Gap of an Ising-like XXZ ferromagnet on the honeycomb lattice with a site on every edge

Spins ½ sit on the honeycomb lattice with a site on every edge (each corner site has 3 neighbours; each edge site has 2 neighbours). H sums a term h over the bonds: P + (3/2)Q, where P projects on |↑↑⟩ − |↓↓⟩ and Q on the singlet. Bound the least nonzero level Δ in the limit of large tori.

All bounds are rounded outwards (lower ones down, upper ones up). The percentage width comes from the printed bounds.

In Pauli matrices, h = 5/8 − (5/8)XX′ − (1/8)YY′ − (1/8)ZZ′. The two uniform products of |↑⟩ ± |↓⟩ have zero energy, and overlap by 0 per site.

Upper bounds. Call one ground state's spin 0 and the orthogonal spin 1. Then h gives 01 the energy 5/4, with amplitude −1/4 for 01 ↔ 10. Waves of a few flips become orthogonal to both ground states on large tori. One flip spread evenly over all sites costs 12/5 × 1 = 12/5. The normalized uniform waves of one flip on corner sites and one flip on edge sites have the matrix [[15/4,−√6/4], [−√6/4,5/2]], whose lowest level gives Δ ≤ 2.26. The best one-flip Bloch wave found gives Δ ≤ 2.26.

Lower bounds come from H² ≥ γH. In H², products of disjoint bonds are ≥ 0, and adjacent ones obey {h,h′} ≥ −c(h + h′), with c set by the worse parity sector of three spins:
on ↑↑↑, ↓↓↑, ↓↑↓, ↑↓↓: h + h′ = [[4,−2,0,−2], [−2,5,−3,0], [0,−3,6,−3], [−2,0,−3,5]]/4, {h,h′} = [[8,−10,12,−10], [−10,12,−15,13], [12,−15,18,−15], [−10,13,−15,12]]/16, c = 1/20
Also h ≤ h² ≤ (3/2)h. So each bond is left with γ = 1 − 3 × 0.05, and Δ ≥ 17/20.

Knabe's argument squares the star of bonds at each site, which counts each adjacent pair once and each h² twice. The star of 3 at corner sites has gap (5 − √7)/2 ≥ 1.177 and the star of 2 at edge sites has gap (15 − √33)/8 ≥ 1.156. Then each bond is left with γ = 1.177 + 1.156 − 3/2, and Δ ≥ 0.833.

A semidefinite program instead splits H² − γH, sharing out its nearby products and each P and Q among clusters so that every cluster's operator is ≥ 0:
clusters added | shapes so far | unknown weights | Δ ≥ | seconds
three connected sites | 2 | 4 | 1.14 | 0.02
a site with its neighbours and all their mutual bonds | 3 | 7 | 1.18 | 0.04
all connected sets of 4 | 4 | 16 | 1.22 | 0.05
all connected sets of 5 | 7 | 42 | 1.23 | 0.1
Without the products of disjoint bonds, the last row would give 1.19.

So 1.23 ≤ Δ ≤ 2.26, a width of 46% of the upper bound.